3 spin-polarized fermions with linear and harmonic forces in 2D

In the 2D continuum (ħ = 1), 3 spin-polarized fermions have H = Σ pᵢ²/2 + Σ (rᵢⱼ + rᵢⱼ²/10), with 3 pairs. Bound the lowest energy E at zero total momentum.

Final and intermediate bounds are rounded outwards (lower ones down, upper ones up), with their coefficients rounded in the safe direction. Gaps come from the printed numbers.

1. Hall and Post's identity. At zero total momentum Σ pᵢ² = Σ (pᵢ − pⱼ)²/3, so H is 2/3 of a sum over pairs of h = −∇² + 3r/2 + 0.15r². All 3 pairs are odd in r.

2. A Coulomb envelope. Positive powers of r are convex in 1/r, so they lie above their tangents, and −∇² − g/r ≥ −g²/(2ℓ + 1)² at angular momentum ℓ.
Touching at r = 1.3, h ≥ −∇² + 4.6605 − 3.1941/r ≥ 4.6605 − 3.1941²/9 ≥ 3.5269 for odd pairs.
So E ≥ 2·3.5269 ≥ 7.053.

3. Local energies. If φu > 0 and Q = r(h − ε)(φu)/φ ≥ 0, then h ≥ ε at that angular momentum, by Barta's inequality. The polynomial u is the series solution of Q = 0, cut off and rounded down.
Odd pairs are lowest at ℓ = 1.
ε = 4.00, φ = r·exp(−1.1r − 0.15r²): Q = −ru″ − (3 − 2.2r − 0.6r²)u′ + (3.3 − 4.01r + 0.84r² + 0.06r³)u.
Then u = 1 + 1.1r gives Q ≥ 2.04r − 2.92r² + 0.984r³ + 0.066r⁴ ≥ r(r − 1.32)²(1.158 + 0.066r), term by term.
ε = 4.11, φ = r·exp(−1.5r − 0.15r²): Q = −ru″ − (3 − 3r − 0.6r²)u′ + (4.5 − 5.16r + 0.6r² + 0.06r³)u.
Then u = 1 + 1.5r + 0.76r² gives Q ≥ 0.01r + 1.74r² − 2.05r³ + 0.546r⁴ + 0.0456r⁵ ≥ r²(r − 1.57)²(0.6891 + 0.0456r), term by term.
ε = 4.16, φ = r·exp(−1.8r − 0.15r²): Q = −ru″ − (3 − 3.6r − 0.6r²)u′ + (5.4 − 6.2r + 0.42r² + 0.06r³)u.
Then u = 1 + 1.8r + 1.25r² + 0.406r³ gives Q ≥ 1.143r³ − 1.154r⁴ + 0.2455r⁵ + 0.02436r⁶ ≥ r³(r − 1.845)²(0.33538 + 0.02436r), term by term.
ε = 4.181, φ = r·exp(−2r − 0.15r²): Q = −ru″ − (3 − 4r − 0.6r²)u′ + (6 − 6.981r + 0.3r² + 0.06r³)u.
Then u = 1 + 2r + 1.627r² + 0.6877r³ + 0.1513r⁴ gives Q ≥ 0.003r + 0.0005r² + 0.001713r³ + 0.37372r⁴ − 0.38918r⁵ + 0.086652r⁶ + 0.009078r⁷ ≥ r⁴(r − 1.76)²(0.1186 + 0.009078r), term by term.
The first polynomial gives E ≥ 2·4.00 = 8, and the last E ≥ 2·4.181 = 8.362.

4. A trial state. Fill the unit oscillator's orbitals, labelled by right and left circular quanta: (0,0) (1,0) (0,1) for all spins parallel. The pair distribution follows from the form factors ⟨a|e^(ik·r)|b⟩, quoted without e^(−x/2), where x = k²/2. Each mode contributes the Laguerre polynomial Lₙ(y) on the diagonal, and the squared modulus (m!/n!)y^(n−m)[Lₘ^(n−m)(y)]² between m < n quanta, with y = x/2. The squared form factors between different orbitals are x/2 for (0,0)(1,0), (0,0)(0,1); x²/4 for (1,0)(0,1).
The diagonal form factors sum to 3 − x, whose square is 9 − 6x + x².
Exchange removes the sum of all squared moduli, 3 + x².
Halving the rest, Σ⟨e^(ik·rᵢⱼ)⟩ = (3 − 3x)e^(−x). By Fourier transformation, xʲe^(−x) adds to ⟨rˢ⟩ the Gaussian's value times (−s/2)(1 − s/2)…(j − 1 − s/2).
In Σ⟨rᵢⱼ⟩ the powers of x count as 1, −1/2 times √(π/2), which gives (3 + 3/2)·√(π/2) ≤ 5.6400.
In Σ⟨rᵢⱼ²⟩ the powers of x count as 1, −1 times 2, which gives (3 + 3)·2 = 12.
No particle can lose a quantum, so the centre of mass is in its ground state, and the relative motion has the oscillator energy 2 + 2 = 4, half of it kinetic.

5. The upper bound. Stretching that state by t gives ⟨H⟩ ≤ 2/t² + 5.64t + 1.2t². At t = 0.81, E ≤ 8.405.

Result: 8.362 ≤ E ≤ 8.405. Relative to the trial state's kinetic energy, 2/0.81² ≈ 3.05, the gaps are 44.3% (Coulomb envelope), 13.3% (first polynomial) and 1.4% (last polynomial). The pair's numerical solution, which guided each ε, would give 8.393 (uncertified).

Second case. 3 spin-polarized fermions have H = Σ pᵢ²/2 + Σ (rᵢⱼ + rᵢⱼ²), with 3 pairs.

1. Hall and Post's identity. At zero total momentum Σ pᵢ² = Σ (pᵢ − pⱼ)²/3, so H is 2/3 of a sum over pairs of h = −∇² + 3r/2 + 3r²/2. All 3 pairs are odd in r.

2. A Coulomb envelope.
Touching at r = 1, h ≥ −∇² + 7.5 − 4.5/r ≥ 7.5 − 4.5²/9 = 5.25 for odd pairs.
So E ≥ 2·5.25 = 10.5.

3. Local energies.
Odd pairs are lowest at ℓ = 1.
ε = 6.43, φ = r·exp(−r − 0.48r²): Q = −ru″ − (3 − 2r − 1.92r²)u′ + (3 − 3.59r − 0.42r² + 0.5784r³)u.
Then u = 1 + r gives Q ≥ 1.41r − 2.09r² + 0.158r³ + 0.578r⁴ ≥ r(r − 1.02)²(1.337 + 0.578r), term by term.
ε = 6.54, φ = r·exp(−1.4r − 0.48r²): Q = −ru″ − (3 − 2.8r − 1.92r²)u′ + (4.2 − 4.66r − 1.188r² + 0.5784r³)u.
Then u = 1 + 1.4r + 0.64r² gives Q ≥ 0.02r + 1.24r² − 1.61r³ + 0.0494r⁴ + 0.370r⁵ ≥ r²(r − 1.161)²(0.90854 + 0.370r), term by term.
ε = 6.58, φ = r·exp(−1.7r − 0.48r²): Q = −ru″ − (3 − 3.4r − 1.92r²)u′ + (5.1 − 5.63r − 1.764r² + 0.5784r³)u.
Then u = 1 + 1.7r + 1.10r² + 0.334r³ gives Q ≥ 0.02r + 0.009r² + 0.7208r³ − 0.9137r⁴ + 0.04706r⁵ + 0.1931r⁶ ≥ r³(r − 1.18)²(0.5027 + 0.1931r), term by term.
ε = 6.608, φ = r·exp(−2r − 0.48r²): Q = −ru″ − (3 − 4r − 1.92r²)u′ + (6 − 6.768r − 2.34r² + 0.5784r³)u.
Then u = 1 + 2r + 1.654r² + 0.7413r³ + 0.1832r⁴ gives Q ≥ 0.0005r² + 0.002088r³ + 0.56960r⁴ − 0.61089r⁵ + 0.00007992r⁶ + 0.10596r⁷ ≥ r⁴(r − 1.39)²(0.2946 + 0.10596r), term by term.
The first polynomial gives E ≥ 2·6.43 = 12.86, and the last E ≥ 2·6.608 = 13.216.

4. A trial state. As in the last case.

5. The upper bound. Stretching that state by t gives ⟨H⟩ ≤ 2/t² + 5.64t + 12t². At t = 0.59, E ≤ 13.251.

Result: 13.216 ≤ E ≤ 13.251. Relative to the trial state's kinetic energy, 2/0.59² ≈ 5.75, the gaps are 47.8% (Coulomb envelope), 6.8% (first polynomial) and 0.61% (last polynomial). The pair's numerical solution would give 13.247 (uncertified).